The best order of 6 unequal line charges in a linear harmonic trap

6 classical particles move on the x axis: 4 of kind A (charge q = 1, trap energy 0.5x²) and 2 of kind B (charge q = 6, trap energy 3x²). A pair at distance r adds −qq′ ln r. Find the order in the ground state, and enclose its energy E₀.

Bounds, including the cost of other orders, are rounded outwards (lower ones down, upper ones up), and the closest rival's energy down and its slack up. Percentages come from the printed bounds.

Clusters first. Write each trap energy as kx²/2. The k total 16, so Lagrange's identity bounds the trap energy below by Σ_pairs kk′r²/32, and each pair can be minimized alone.
pair | number | energy | best r | minimum
AA | 6 | (1/32)r² − ln r | 4 | −0.8863
AB | 8 | (3/16)r² − 6 ln r | 4 | −5.3178
BB | 1 | (9/8)r² − 36 ln r | 4 | −31.9066
So E₀ ≥ −79.77. The sum of a triple's three such pair energies has the minimum (certified as below) AAA −2.312 (×4), ABA −10.865 (×12), ABB −39.767 (×4). Each pair lies in 4 triples, and dividing the total by 4 gives E₀ ≥ −74.68. The 15 clusters of 4, divided by 6, give −70.39. The 6 clusters of 5, divided by 4, give −66.96.

In a fixed order each pair energy is convex in x′ − x, so it lies above its tangent at trial positions, a constant force qq′/r. The particles then decouple. With G the net force on one from the others, minimizing kx²/2 − Gx gives E ≥ E_trial − Σ (kx − G)²/(2k) for that whole order. Take AABBAA at −4.4, −3.5, −1.5, 1.5, 3.5, 4.4. For each later particle, a row gives the distance, the pair energy and the force on that particle.
A₁ | 0.9, 0.1054, 1.111 | 2.9, −6.3883, 2.069 | 5.9, −10.6497, 1.017 | 7.9, −2.0669, 0.127 | 8.8, −2.1748, 0.114
A₂ | 2, −4.1589, 3 | 5, −9.6566, 1.2 | 7, −1.9459, 0.143 | 7.9, −2.0669, 0.127
B₃ | 3, −39.55, 12 | 5, −9.6566, 1.2 | 5.9, −10.6497, 1.017
B₄ | 2, −4.1589, 3 | 2.9, −6.3883, 2.069
A₅ | 0.9, 0.1054, 1.111
particle | G | kx | slack
A₁ | −4.438 | −4.4 | 0.00072
A₂ | −3.359 | −3.5 | 0.0099
B₃ | −9.148 | −9 | 0.0018
B₄ | 9.148 | 9 | 0.0018
A₅ | 3.359 | 3.5 | 0.0099
A₆ | 4.438 | 4.4 | 0.00072
The rows' pair energies sum to −21.1743 − 17.8283 − 59.8563 − 10.5472 + 0.1054, and the trap adds 45.1100. The minimum for AABBAA is therefore in [−64.216, −64.190].

trial for AABBAA | lower | upper | gap/(Σ_pairs qq′)
equal spacing 1.8 from −4.5, matched to the equilibrium | −87 | −55 | 36%
equilibrium rounded to 0.1 | −64.216 | −64.190 | 0.029%
equilibrium rounded to 0.01 | −64.19676 | −64.19609 | 0.00074%
equilibrium rounded to 0.001 | −64.1963358 | −64.1963274 | 9.3×10⁻⁶%
Here Σ_pairs qq′ = 90. Measured from the final upper bound, the cluster bounds leave 17%, 12%, 6.9% and 3.1%.

The closest rival, AAABBA, taken at −4.5, −3.6, −2.8, −1, 2.1, 4.3, has the unbalanced forces 0.064, −0.026, −0.06, 0.61, −0.528, −0.06, so it can't go below its energy less its slack, −63.949 − 0.061 = −64.01. Certifying all 9 orders (up to reflection) at their equilibria, in interval arithmetic, took 0.02 s.
rank | order | spacings | E, at least
1 | AABBAA | 0.93, 1.96, 3.01, 1.96, 0.93 | −64.1963302
2 | AAABBA | 0.88, 0.80, 1.83, 3.03, 2.20 | −63.972
3 | AABABA | 0.93, 1.95, 1.80, 1.82, 2.19 | −63.874
4 | ABAABA | 2.18, 1.75, 0.72, 1.75, 2.18 | −63.414
5 | AAABAB | 0.88, 0.79, 1.82, 1.79, 1.86 | −63.299
6 | AAAABB | 0.86, 0.75, 0.73, 1.76, 3.07 | −63.227
7 | AABAAB | 0.93, 1.94, 1.72, 0.72, 1.78 | −63.07
8 | ABAAAB | 2.17, 1.71, 0.67, 0.68, 1.75 | −62.55
9 | BAAAAB | 1.73, 0.66, 0.63, 0.66, 1.73 | −61.65
The first equilibrium's energy is at most −64.1963301. So −64.1963302 ≤ E₀ ≤ −64.1963301, and the ground state is AABBAA. Any inequivalent order costs at least 0.22 more, about 0.24% of Σ_pairs qq′.